A quantum Hall bilayer at total filling 4/5 of a Landau level that is 90% n = 1 and 10% n = 0, with bare Coulomb repulsion

Spin-polarized electrons, half in each of two infinite planes, are confined to a Landau level that is 90% n = 1 and 10% n = 0, at total filling ν = 4/5, with no tunnelling. Lengths are in magnetic lengths ℓ, and energies in e²/ℓ. The pair potential is v(r) = 1/r, with transform v̂(k) = 2π/k. The level's form factor is F = 1 − (9/20)x, with x = k². Between the layers it is v_o = v(√(r² + d²)), for separations d = 0.3, 1 and 3. We bound ε, the least interaction energy per particle less the uniform mean field, in this projected model.

Bounds are rounded outwards: lower ones and their terms down, and upper ones (the trial states' energies) up. Gaps and percentages come from the printed numbers.

A particle has on average aₘ ≥ 0 partners of relative angular momentum m in its own layer, and bₘ ≥ 0 in the other. The guiding centres Rⱼ have three nonnegative structure factors s = ⟨|Σⱼσⱼ exp(ik·Rⱼ)|²⟩/N, averaged over angles. In s₊, σ = 1 and the mean density's peak is removed; in s₋, σ = ±1 by layer; and in sₓ, σ flips the layer. With [f] = ∫s f exp(−x/2) dx, x = k² and Laguerre's Lₘ(x),

aₘ = 4/5 − 2(−1)ᵐ + ([Lₘ]₊ + [Lₘ]₋)/2, bₘ = 4/5 + ([Lₘ]₊ − [Lₘ]₋)/2, [Lₘ]ₓ = (−1)ᵐ(2 − bₘ).

The last relation holds because swapping a pair's labels is, by the statistics, swapping its positions. Likewise aₘ = 0 for even m. With U_± = F²(v̂ ± v̂_o)/(8π), ε = ε₀ + ([U₊]₊ + [U₋]₋)/2, where ε₀ = −½∫(U₊ + U₋) exp(−x/2) dx = −0.44336, rounded down. Since s ≥ 0, any W ≤ U has [W] ≤ [U], and any Y ≥ 0 has [Y] ≥ 0. A certificate is a W whose moment the constraints bound from below. Interval arithmetic proves each inequality for all x > 0.

d = 0.3.
W₊ = 0.04495L₀ + 0.00395L₁ + 0.04155L₂ + 0.00275L₃ = 0.0932 − 0.0953x + 0.0498x²/2 − 0.00275x³/6 ≤ U₊
W₋ = 0.02445L₀ + 0.00395L₁ + 0.02085L₂ + 0.00095L₃ = 0.0502 − 0.0485x + 0.0237x²/2 − 0.00095x³/6 ≤ U₋
Y = 0.0001L₀ ≥ 0

x | 0.5 | 1 | 2.4 | 3.3 | 4 | 7 | 11.3 | 19.4
U₊ | 0.3841 | 0.1316 | 0.0017 | 0.0511 | 0.1239 | 0.6343 | 1.694 | 4.296
W₊ | 0.0517 | 0.0223 | 0.0016 | 0.0334 | 0.0811 | 0.4890 | 1.534 | 4.269
U₋ | 0.0406 | 0.0196 | 0.0004 | 0.0136 | 0.0361 | 0.2393 | 0.7883 | 2.487
W₋ | 0.0289 | 0.0134 | −0.0001 | 0.0135 | 0.0357 | 0.2370 | 0.7868 | 2.413
Y | 0.0001 | 0.0001 | 0.0001 | 0.0001 | 0.0001 | 0.0001 | 0.0001 | 0.0001

So [W₊]₊ + [W₋]₋ − [Y]ₓ = 0.2402 − 0.1864ν + 0.0206b₀ + 0.0079a₁ + 0.0207b₂ + 0.0037a₃ + 0.0018b₃, and ε ≥ −0.44336 + 0.04554 = −0.39782.

d = 1.
W₊ = 0.0315L₀ + 0.0335L₂ + 0.0025L₃ = 0.0675 − 0.0745x + 0.041x²/2 − 0.0025x³/6 ≤ U₊
W₋ = 0.0275L₀ + 0.0325L₂ + 0.0025L₃ = 1/16 − 0.0725x + 0.04x²/2 − 0.0025x³/6 ≤ U₋

x | 0.5 | 1 | 2.5 | 3.1 | 4 | 7 | 11.6 | 15
U₊ | 0.3171 | 0.1034 | 0.0030 | 0.0260 | 0.0908 | 0.4678 | 1.351 | 2.179
W₊ | 0.0353 | 0.0131 | 0.0029 | 0.0211 | 0.0708 | 0.4076 | 1.311 | 2.156
U₋ | 0.1076 | 0.0478 | 0.0020 | 0.0183 | 0.0692 | 0.4058 | 1.264 | 2.090
W₋ | 0.0312 | 0.0096 | −0.0003 | 0.0175 | 0.0658 | 0.3921 | 1.262 | 2.069

So [W₊]₊ + [W₋]₋ = 0.24 − 0.135ν + 0.004b₀ + 0.001b₂ + 0.005a₃, and ε ≥ −0.4434 + 0.0660 = −0.3774.

d = 3.
W₊ = 0.0313L₀ − 0.00005L₁ + 0.0349L₂ + 0.00335L₃ = 0.0695 − 0.0798x + 0.04495x²/2 − 0.00335x³/6 ≤ U₊
W₋ = 0.0314L₀ + 0.00005L₁ + 0.0351L₂ + 0.00345L₃ = 0.07 − 0.0806x + 0.04545x²/2 − 0.00345x³/6 ≤ U₋
Y = 0.0002L₀ − 0.0001L₁ + 0.0002L₂ − 0.0001L₃ = 0.0002 − 0.0001x²/2 + 0.0001x³/6 ≥ 0

x | 0.5 | 1 | 2.4 | 2.8 | 4 | 7 | 10.9 | 11.1
U₊ | 0.2378 | 0.0794 | 0.0010 | 0.0102 | 0.0802 | 0.4369 | 1.155 | 1.198
W₊ | 0.0351 | 0.0116 | −0.0003 | 0.0100 | 0.0742 | 0.4207 | 1.147 | 1.189
U₋ | 0.1869 | 0.0719 | 0.0010 | 0.0100 | 0.0798 | 0.4366 | 1.155 | 1.198
W₋ | 0.0353 | 0.0116 | −0.0005 | 0.0099 | 0.0744 | 0.4221 | 1.147 | 1.189
Y | 0.0002 | 0.0002 | 0.0001 | 0.0002 | 0.0005 | 0.0035 | 0.0158 | 0.0168

So [W₊]₊ + [W₋]₋ − [Y]ₓ = 0.2506 − 0.139ν + 0.0001b₀ + 0.0068a₃, and ε ≥ −0.44336 + 0.06970 = −0.37366.

Upper bounds come from Hartree–Fock states. In a coherent one every electron is in the layers' even superposition, and in a staggered one each layer has its own shifted copy of the pattern.

State | d = 0.3 | d = 1 | d = 3
coherent uniform occupation | −0.3172 | −0.274 | −0.2313
coherent stripes | −0.3578 (period 5.3) | −0.312 (period 5.4) | −0.2632 (period 5.5)
coherent triangular Wigner crystal | −0.3670 (of holes) | −0.320 (of holes) | −0.2695 (of holes)
coherent triangular crystal of 2-particle bubbles | −0.3517 (of holes) | −0.308 (of holes) | −0.2604 (of holes)
staggered stripes | −0.3408 (period 10.2) | −0.320 (period 5.1) | −0.3188 (period 4.8)
staggered triangular Wigner crystal | −0.3304 | −0.329 | −0.3296
staggered square Wigner crystal | −0.3290 | −0.329 | −0.3301
staggered square crystal of 2-particle bubbles | −0.3344 | −0.327 | −0.3218

Optimized lower bounds follow, first from the pair constraints up to a given m, and last with one group of them left out.

Constraints | d = 0.3 | d = 1 | d = 3 | Time
s ≥ 0 alone | −0.4434 | −0.444 | −0.4434 | –
m ≤ 1 | −0.4434 | −0.444 | −0.4434 | 0.08 s
m ≤ 3 | −0.3976 | −0.377 | −0.3728 | 0.1 s
m ≤ 5 | −0.3928 | −0.374 | −0.3711 | 0.2 s
m ≤ 7 | −0.3921 | −0.373 | −0.3711 | 0.2 s
m ≤ 11 | −0.3919 | −0.372 | −0.3695 | 0.3 s
m ≤ 15 | −0.3919 | −0.372 | −0.3691 | 0.4 s
m ≤ 19 | −0.3919 | −0.372 | −0.3691 | 0.7 s
m ≤ 19 without the statistics' zeros | −0.3951 | −0.376 | −0.3722 | –
m ≤ 18 without aₘ ≥ 0 | −0.3919 | −0.372 | −0.3691 | –
m ≤ 19 without bₘ ≥ 0 | −0.4000 | −0.373 | −0.3691 | –
m ≤ 19 without sₓ ≥ 0 | −0.3923 | −0.372 | −0.3691 | –

With gaps relative to the best trial energy:
At d = 0.3, −0.3919 ≤ ε ≤ −0.3670 (6.8%).
At d = 1, −0.372 ≤ ε ≤ −0.329 (13%).
At d = 3, −0.3691 ≤ ε ≤ −0.3301 (12%).

The first amplitudes at the relaxations' optima are uncertified, and 0 means under 0.0005.

m | 0 | 1 | 2 | 3 | 4 | 5 | 6 | 7
pseudopotential Vₘ in a layer | 0.622 | 0.441 | 0.433 | 0.310 | 0.261 | 0.231 | 0.209 | 0.193
d = 0.3, Vₘ across | 0.554 | 0.422 | 0.384 | 0.305 | 0.259 | 0.230 | 0.208 | 0.192
d = 0.3, aₘ | 0 | 0.13 | 0 | 1.65 | 0 | 4.32 | 0 | 0.76
d = 0.3, bₘ | 0 | 2.76 | 0 | 0.49 | 1.04 | 0 | 0 | 0
d = 1, Vₘ across | 0.436 | 0.363 | 0.319 | 0.277 | 0.245 | 0.221 | 0.202 | 0.188
d = 1, aₘ | 0 | 0.58 | 0 | 0.19 | 0 | 5.11 | 0 | 1.59
d = 1, bₘ | 0.24 | 1.98 | 0 | 1.70 | 0.85 | 0 | 0 | 0
d = 3, Vₘ across | 0.258 | 0.237 | 0.219 | 0.203 | 0.190 | 0.179 | 0.170 | 0.161
d = 3, aₘ | 0 | 0.64 | 0 | 0.01 | 0 | 5.19 | 0 | 1.59
d = 3, bₘ | 0.48 | 1.56 | 0 | 1.53 | 1.31 | 0 | 0 | 0.07